Thermal magnetization of the spin-½ Ising antiferromagnet in a tilted field on the diamond chain with cross bonds at T = 4

The infinite diamond chain with cross bonds has sites A, B and C in each cell (x). With a bare letter meaning cell 0, the bonds of type 1 are the translates of A–B, A–B(−1), A–C and A–C(−1); those of type 2 are the translates of B–C. Each site has Pauli matrices X, Y, Z, and H is the sum of ZᵢZⱼ over bonds of type 1, (1/2) ZᵢZⱼ over bonds of type 2 and −2 Xᵢ − 2 Zᵢ over sites. Bound ⟨Z₁⟩, where spin 1 is on A, in any equilibrium state at temperature T = 4 that has all of H's symmetries.

Bounds are rounded outwards (lower ones down, upper ones up), unless marked "about". Gaps come from the printed numbers.

In equilibrium no local operator a can lower the free energy, which gives the energy–entropy balance ⟨a†[H,a]⟩/T ≥ ⟨a†a⟩ ln(⟨a†a⟩/⟨aa†⟩). The right side is convex, and so at least its tangent (1 + t)⟨a†a⟩ − c⟨aa†⟩ whenever c ≥ eᵗ.

Number the nearby sites 2 = B, 3 = B(−1), 4 = C, 5 = C(−1), 6 = A(1). Then [H, X₁] = 2iY₁Z₂ + 2iY₁Z₃ + 2iY₁Z₄ + 2iY₁Z₅ − 4iY₁ and [H, Z₁] = 4iY₁, and so on. Symmetry, with complex conjugation, reduces the averages needed below to m₁ = ⟨Z₁⟩, m₂ = ⟨Z₂⟩, m₃ = ⟨X₁⟩, m₄ = ⟨Z₁Z₂⟩, m₅ = ⟨X₁Z₂⟩, m₆ = ⟨X₂⟩, m₇ = ⟨Z₁X₂⟩, m₈ = ⟨Z₂Z₄⟩ and m₉ = ⟨X₂Z₄⟩. Each inequality is scaled to whole numbers.

For a lower bound:
a = X₁ + iY₁ has ⟨a†a⟩ = 2 − 2m₁, ⟨aa†⟩ = 2 + 2m₁ and ⟨a†[H,a]⟩ = −8 + 8m₁ + 16m₂ + 4m₃ − 16m₄, and with t = 1, c = 11/4 gives −1 + 23m₁ + 8m₂ + 2m₃ − 8m₄ ≥ 0.
a = X₁ + iY₁ + Z₁ has ⟨a†a⟩ = 3 − 2m₁ + 2m₃, ⟨aa†⟩ = 3 + 2m₁ − 2m₃ and ⟨a†[H,a]⟩ = 4m₁ + 16m₂ + 4m₃ − 16m₄ + 8m₅, and with t = 3/2, c = 9/2 gives 6 + 15m₁ + 4m₂ − 13m₃ − 4m₄ + 2m₅ ≥ 0.
The positive operator (1 − Z₃)(1 − Z₁) gives 1 − m₁ − m₂ + m₄ ≥ 0.
Added with weights 7, 1, 59, these make 58 + 117m₁ + m₂ + m₃ − m₄ + 2m₅ ≥ 0. As no m exceeds 1 in size, m₁ ≥ −7/13, about −0.538.

For an upper bound:
a = X₂ + iY₂ − Z₂ has ⟨a†a⟩ = 3 − 2m₂ − 2m₆, ⟨aa†⟩ = 3 + 2m₂ + 2m₆ and ⟨a†[H,a]⟩ = −16 + 8m₁ + 14m₂ − 8m₄ + 12m₆ − 4m₇ − 2m₈ − m₉, and with t = −1/4, c = 11/14 gives −109 + 56m₁ + 184m₂ − 56m₄ + 170m₆ − 28m₇ − 14m₈ − 7m₉ ≥ 0.
a = X₂ + iY₂ + Z₂ has ⟨a†a⟩ = 3 − 2m₂ + 2m₆, ⟨aa†⟩ = 3 + 2m₂ − 2m₆ and ⟨a†[H,a]⟩ = 8m₁ + 6m₂ − 8m₄ + 4m₆ + 4m₇ − 2m₈ + m₉, and with t = 1, c = 11/4 gives 9 + 8m₁ + 44m₂ − 8m₄ − 34m₆ + 4m₇ − 2m₈ + m₉ ≥ 0.
a = X₁ − iY₁ has ⟨a†a⟩ = 2 + 2m₁, ⟨aa†⟩ = 2 − 2m₁ and ⟨a†[H,a]⟩ = 8 + 8m₁ − 16m₂ + 4m₃ − 16m₄, and with t = 2, c = 15/2 gives 11 − 19m₁ − 4m₂ + m₃ − 4m₄ ≥ 0.
The positive operator (1 − Z₃)(1 − Z₁) gives 1 − m₁ − m₂ + m₄ ≥ 0.
Added with weights 1, 5, 38, 245, these make 599 − 871m₁ + 7m₂ + 38m₃ − 3m₄ − 8m₇ − 24m₈ − 2m₉ ≥ 0. As no m exceeds 1 in size, m₁ ≤ 681/871, about 0.782.

Imposing this for every a on k connected sites, at 12 equally spaced t up to ±2.2, with stationarity and positive density matrices on k + 1 sites, is a semidefinite program. Gaps are relative to a 14-site cluster's uncertified 0.14.
k | shapes of k sites | unknown averages | m₁ ≥ | m₁ ≤ | gap | time
1 | 2 | 13 | −0.431 | 0.626 | 755% | 0.1 s
2 | 2 | 65 | −0.088 | 0.348 | 311% | 0.3 s
3 | 4 | 269 | 0.025 | 0.241 | 154% | 14 s

At k = 3, the range is [−0.941, 0.752] without the balance inequalities, [−0.345, 0.307] with only the negative t, [0.001, 0.268] with only the positive t, and [0.010, 0.254] with four t up to ±1.8. Leaving out stationarity gives [−0.036, 0.318]. At other temperatures, with the t spaced to suit, it is [0.087, 0.105] at T = 16, [0.108, 0.174] at T = 8, [−0.223, 0.194] at T = 2 and [−0.342, −0.041] at T = 1.